BN¹¹⁺ at a bond length of 2, lowest δ state: a moment bootstrap for the energy, and which identities to add

An electron moves around two fixed nuclei on the z axis: A, of charge 7, at z = −1, and B, of charge 5, at z = 1. Its distances are a from A and b from B. E is the lowest level with angular momentum 2 about the z axis. In atomic units, without the constant Coulomb energy between A and B,
  H = −∇²/2 + V, with V = −7/a − 5/b.
A large variational calculation gives E ≈ −5.05141 (computed), and the continuum for this symmetry starts at 0. The task is to prove a lower bound without a basis set.

Use the prolate spheroidal coordinates λ = (a + b)/2 and μ = (a − b)/2, and let p = λ² − μ², so that λ ≥ 1, −1 ≤ μ ≤ 1 and V = 2μ/p − 12λ/p. The lowest state is unique and has no nodes beyond those that its symmetry forces, so it is χ times a function of λ and μ, where χ = (x + iy)². As ∇²χ = 0, ∇²(χf) = χΔf, where Δf = ∇²f + 2∇χ·∇f/χ. Then
  |∇λ|² = (λ² − 1)/p, |∇μ|² = (1 − μ²)/p, ∇λ·∇μ = 0, Δλ = 6λ/p, Δμ = −6μ/p.

Let ψ be the lowest state, ⟨X⟩ the mean of X with weight |ψ|², and g = ∇ ln(ψ/χ). For any function f, ⟨f(H − E)⟩ = 0, which after integrating by parts reads
  ⟨f|g|²/2 + f(V − E) − Δf/4⟩ = 0.
For any vector field Y, integrating by parts gives
  ⟨Y·g + div Y/2⟩ = 0,
where div includes the weight |χ|², so that div(h∇v) = ∇h·∇v + hΔv. Here Y and ∇f must stay bounded near the charges, have no jumps, and grow at most like a power, so that no boundary term is left. The bootstrap keeps a few of these identities, forgets that they come from a wave function, and allows any probability distribution of the configuration and of g that satisfies them. The bound is the lowest energy of any allowed distribution. An identity that this distribution already satisfies can't improve it alone. One that it violates may not either, if other distributions tie with it. To prove a bound, add the identities with multipliers, so that f and Y become sums. Completing the square in g gives
  ⟨f(V − E) − Δf/4 + div Y/2 − |Y|²/(2f)⟩ ≤ 0, provided that f ≥ 0.
So if the function in these brackets is nowhere negative with E₀ in place of E, then (E − E₀)⟨f⟩ ≥ 0, and E ≥ E₀. “Proved” means that this was verified rigorously for all configurations by Bernstein subdivision. Proved bounds are rounded down, and the gaps and their percentages come from the bounds and E as printed. Limits are for ε → 0⁺, and a vanishing probability can still add to a mean that is large there. The distributions are rounded, so they meet even the kept identities only to within about 3% of their terms.

Each round scans a list of 28 simple identities for single additions, taking each f with its matching Y. It also looks for groups, by adding all the identities up to some degree and, if they gain, dropping the least useful in turn. It sets aside additions that gain too little, are numerically doubtful, or would bring more than 6 new identities or 17 in all. Of the rest it keeps the one with the largest estimate of ln(old gap/new gap)/(n + 1), even if another has a better bound. Here n is the number of identities added, and the gap is to the computed E. Any other additions shown are picked afterwards, and only if their bounds are worse and don't nearly tie. The tests on the distributions also come afterwards, and play no part in the choice.

Start with (1) and (2):
  (1) f = 1: ⟨|g|²⟩/2 + 2⟨μ/p⟩ − 12⟨λ/p⟩ − E = 0.
  (2) Y = ∇λ: ⟨∇λ·g⟩ + 3⟨λ/p⟩ = 0.
With f = 1 and Y = 4.67∇λ, E ≥ −11 is proved, which leaves a gap of 5.9 to the computed E.
The allowed distribution with the lowest energy is about this one (computed), which no wave function has:
  probability 1 at λ = 1/ε + 1, μ = 0 (far away, in the midplane), with g = −4.67∇λ
  probability 3.1ε at λ = 1, μ = ε − 1 (at A), with g = −4.67∇λ

Round 1. Some of the candidate identities, tested on this distribution with E = −11:
  (3) Y = λ∇μ: ⟨λ∇μ·g⟩ − 3⟨λμ/p⟩ = 0.
    Here the left side is 0 + 4.65 ≈ 4.65.
  (4) Y = μ∇μ: ⟨μ∇μ·g⟩ + ⟨1/p⟩/2 − 7⟨μ²/p⟩/2 = 0.
    Here the left side is 0 + 0.78 − 5.43 ≈ −4.65.
  (5) Y = ∇μ: ⟨∇μ·g⟩ − 3⟨μ/p⟩ = 0.
    Here the left side is 0 + 4.65 ≈ 4.65.
Adding identities to those kept so far would give (computed):
  (3): E ≥ −8.7
  (4): E ≥ −5.4
  (5): E ≥ −8.0
Keep (4). With f = 1 and Y = 3∇λ − 2.4μ∇μ, E ≥ −5.41 is proved, which leaves a gap of 0.36.
The allowed distribution with the lowest energy is about this one (computed), which no wave function has:
  probability 1 at λ = 1.62, μ = −0.53 (1.1 from A), with g = −3∇λ − 1.27∇μ

Round 2. Some of the candidate identities, tested on this distribution with E = −5.41:
  (6) Y = μ²∇λ: ⟨μ²∇λ·g⟩ + 3⟨λμ²/p⟩ = 0.
    Here the left side is −0.584 + 0.583 ≈ −0.001.
  (5) as above.
    Here the left side is −0.390 + 0.678 ≈ 0.288.
Adding identities to those kept so far would give (computed):
  (6): no gain (meaning under about 1% of what is left to gain)
  (5): E ≥ −5.18
Keep (5). With f = 1 and Y = 2.9∇λ + (0.9 − 1.49μ)∇μ, E ≥ −5.179 is proved, which leaves a gap of 0.13.
The allowed distribution with the lowest energy is about this one (computed), which no wave function has:
  probability 0.945 at λ = 1.65, μ = −0.49 (1.2 from A), with g = −2.9∇λ − 1.63∇μ
  probability 0.055 at λ = 1.64, μ = 1 (on the axis, 0.64 from B), with g = −2.9∇λ + 0.59∇μ

Round 3. Some of the candidate identities, tested on this distribution with E = −5.179:
  (7) Y = μ²∇μ: ⟨μ²∇μ·g⟩ + ⟨μ/p⟩ − 4⟨μ³/p⟩ = 0.
    Here the left side is −0.113 − 0.154 + 0.049 ≈ −0.218.
  (8) f = μ: ⟨μ|g|²⟩/2 + 3⟨μ/p⟩/2 − 12⟨λμ/p⟩ + 2⟨μ²/p⟩ − E⟨μ⟩ = 0.
    Here the left side is −1.31 − 0.23 + 3.05 + 0.25 − 2.11 ≈ −0.35.
  (9) Y = μ∇λ: ⟨μ∇λ·g⟩ + 3⟨λμ/p⟩ = 0.
    Here the left side is 0.772 − 0.763 ≈ 0.009.
  (10) f = λμ: ⟨λμ|g|²⟩/2 + 2⟨λμ²/p⟩ − 12⟨λ²μ/p⟩ − E⟨λμ⟩ = 0.
    Here the left side is −2.16 + 0.41 + 5.04 − 3.49 ≈ −0.20.
  (11) Y = λμ∇λ: ⟨λμ∇λ·g⟩ + 7⟨λ²μ/p⟩/2 − ⟨μ/p⟩/2 = 0.
    Here the left side is 1.28 − 1.47 + 0.08 ≈ −0.11.
  (12) f = μ²: ⟨μ²|g|²⟩/2 − ⟨1/p⟩/2 + 7⟨μ²/p⟩/2 − 12⟨λμ²/p⟩ + 2⟨μ³/p⟩ − E⟨μ²⟩ = 0.
    Here the left side is 0.99 − 0.21 + 0.43 − 2.45 − 0.02 + 1.46 ≈ 0.20.
  (6) as above.
    Here the left side is −0.616 + 0.613 ≈ −0.003.
Adding identities to those kept so far would give (computed):
  (7): E ≥ −5.106
  (8) and (9): E ≥ −5.118
  (10) and (11): no gain
  (6) and (12): E ≥ −5.137
  (9): no gain
Keep (7). With f = 1 and Y = 2.85∇λ + (0.977 − 1.44μ − 0.45μ²)∇μ, E ≥ −5.107 is proved, which leaves a gap of 0.056.
The allowed distribution with the lowest energy is about this one (computed), which no wave function has:
  probability 0.763 at λ = 1.66, μ = −0.43 (1.2 from A), with g = −2.85∇λ − 1.51∇μ
  probability 0.18 at λ = 1.66, μ = 0.44 (1.2 from B), with g = −2.85∇λ − 0.26∇μ
  probability 0.057 at λ = 1.66, μ = −1 (on the axis, 0.66 from A), with g = −2.85∇λ − 1.97∇μ

Round 4. Some of the candidate identities, tested on this distribution with E = −5.107:
  (9) as above.
    Here the left side is 0.646 − 0.643 ≈ 0.003.
  (13) f = λ: ⟨λ|g|²⟩/2 − 3⟨λ/p⟩/2 − 12⟨λ²/p⟩ + 2⟨λμ/p⟩ − E⟨λ⟩ = 0.
    Here the left side is 5.2 − 1.0 − 13.2 − 0.4 + 8.5 ≈ −0.9.
  (14) Y = λ∇λ: ⟨λ∇λ·g⟩ + 7⟨λ²/p⟩/2 − ⟨1/p⟩/2 = 0.
    Here the left side is −3.32 + 3.85 − 0.20 ≈ 0.33.
  (3) as above.
    Here the left side is −0.631 + 0.643 ≈ 0.012.
  (15) f = μ³: ⟨μ³|g|²⟩/2 − 3⟨μ/p⟩/2 + 6⟨μ³/p⟩ − 12⟨λμ³/p⟩ + 2⟨μ⁴/p⟩ − E⟨μ³⟩ = 0.
    Here the left side is −0.379 + 0.194 − 0.300 + 0.998 + 0.090 − 0.523 ≈ 0.080.
  (16) Y = μ³∇λ: ⟨μ³∇λ·g⟩ + 3⟨λμ³/p⟩ = 0.
    Here the left side is 0.251 − 0.249 ≈ 0.002.
  (17) f = λ²: ⟨λ²|g|²⟩/2 + ⟨1/p⟩/2 − 7⟨λ²/p⟩/2 − 12⟨λ³/p⟩ + 2⟨λ²μ/p⟩ − E⟨λ²⟩ = 0.
    Here the left side is 8.6 + 0.2 − 3.9 − 21.9 − 0.7 + 14.1 ≈ −3.6.
  (18) Y = λ²∇λ: ⟨λ²∇λ·g⟩ + 4⟨λ³/p⟩ − ⟨λ/p⟩ = 0.
    Here the left side is −5.51 + 7.31 − 0.66 ≈ 1.14.
  (10) as above.
    Here the left side is −1.72 + 0.34 + 4.27 − 2.59 ≈ 0.30.
  (11) as above.
    Here the left side is 1.07 − 1.25 + 0.06 ≈ −0.12.
Adding identities to those kept so far would give (computed):
  (3), (9), (13) and (14): E ≥ −5.081
  (15) and (16): E ≥ −5.105
  (17) and (18): no gain
  (10) and (11): no gain
Keep (3), (9), (13) and (14). Leaving one of them out would give, for example (computed):
  (9), (13) and (14) alone: E ≥ −5.097
  (3), (9) and (13) alone: no gain
With f = 1 + 0.618λ and Y = (2.715 + 1.97λ − 0.31μ)∇λ + (−0.82 + 1.7λ − 2.92μ − 0.93μ²)∇μ, E ≥ −5.082 is proved, which leaves a gap of 0.031.
The allowed distribution with the lowest energy is about this one (computed), which no wave function has:
  probability 0.741 at λ = 1.55, μ = −0.39 (1.2 from A), with g = −3.01∇λ − 1.44∇μ
  probability 0.17 at λ = 1.78, μ = 0.51 (1.3 from B), with g = −2.89∇λ − 0.23∇μ
  probability 0.089 at λ = 2.12, μ = −1 (on the axis, 1.1 from A), with g = −3.12∇λ − 2.07∇μ
  probability 0.075ε at λ = 1/ε + 1, μ = 0 (far away, in the midplane), with g = −3.19∇λ − 2.75∇μ
  probability 0.025ε at λ = 1, μ = ε − 1 (at A), with g = −3.09∇λ − 1.77∇μ

Round 5. Some of the candidate identities, tested on this distribution with E = −5.082:
  (19) Y = λμ∇μ: ⟨λμ∇μ·g⟩ + ⟨λ/p⟩/2 − 7⟨λμ²/p⟩/2 = 0.
    Here the left side is 0.234 + 0.340 − 0.599 ≈ −0.025.
  (6) as above.
    Here the left side is −0.584 + 0.514 ≈ −0.070.
  (17) as above.
    Here the left side tends to +∞.
  (18) as above.
    Here the left side tends to −∞.
Adding identities to those kept so far would give (computed):
  (19): E ≥ −5.0734
  (6): E ≥ −5.0736
  (17) and (18): E ≥ −5.0586
Keep (17) and (18). Leaving one of them out would give, for example (computed):
  (17) alone: E ≥ −5.0591
With f = 1 − 0.036λ + 0.009λ² and Y = (2.4565 + 0.22λ + 0.002μ − 0.028λ²)∇λ + (0.955 − 0.01λ − 1.369μ − 0.42μ²)∇μ, E ≥ −5.0589 is proved, which leaves a gap of 0.0075.
The allowed distribution with the lowest energy is about this one (computed), which no wave function has:
  probability 0.481 at λ = 1.45, μ = −0.43 (1.0 from A), with g = −2.81∇λ − 1.5∇μ
  probability 0.26 at λ = 2.24, μ = −0.42 (1.8 from A), with g = −2.91∇λ − 1.49∇μ
  probability 0.11 at λ = 1.47, μ = 0.44 (1.0 from B), with g = −2.81∇λ − 0.27∇μ
  probability 0.083 at λ = 2.22, μ = 0.44 (1.8 from B), with g = −2.91∇λ − 0.26∇μ
  probability 0.051 at λ = 2.4, μ = −1 (on the axis, 1.4 from A), with g = −2.92∇λ − 1.95∇μ
  probability 0.015 at λ = 1.3, μ = −1 (on the axis, 0.30 from A), with g = −2.78∇λ − 1.95∇μ
  probability 0.0023ε² at λ = 1/ε + 1, μ = 0 (far away, in the midplane), with g = 3.11∇λ

Round 6. Some of the candidate identities, tested on this distribution with E = −5.0589:
  (8) as above.
    Here the left side is −1.01 − 0.20 + 2.49 + 0.21 − 1.50 ≈ −0.01.
  (12) as above.
    Here the left side is 0.80 − 0.21 + 0.36 − 1.99 − 0.10 + 1.20 ≈ 0.06.
  (6) as above.
    Here the left side is −0.519 + 0.498 ≈ −0.021.
  (16) as above.
    Here the left side is 0.266 − 0.244 ≈ 0.022.
  (15) as above.
    Here the left side is −0.405 + 0.196 − 0.301 + 0.978 + 0.091 − 0.542 ≈ 0.017.
  (19) as above.
    Here the left side is 0.242 + 0.330 − 0.581 ≈ −0.009.
Adding identities to those kept so far would give (computed):
  (6) and (12): E ≥ −5.0583
  (15) and (16): E ≥ −5.0573
  (8): E ≥ −5.0582
  (6), (8), (12), (15) and (16): E ≥ −5.0543
  (19): E ≥ −5.0584
Keep (6), (8), (12), (15) and (16). Leaving one of them out would give, for example (computed):
  (6), (8), (12) and (16) alone: E ≥ −5.0580
  (6), (8), (12) and (15) alone: E ≥ −5.0579
With f = 1 − 0.0235λ + 0.009μ + 0.011λ² + 0.125μ² + 0.069μ³ and Y = (2.4586 + 0.256λ + 0.0256μ − 0.02λ² + 0.35μ² + 0.2μ³)∇λ + (0.9594 + 0.01λ − 1.2763μ − 0.234μ²)∇μ, E ≥ −5.0544 is proved, which leaves a gap of 0.0030.
One more round was tried, but did not end in a better proved bound.

With 16 identities, the gap is 0.050% of the first one, and 0.059% of the binding energy.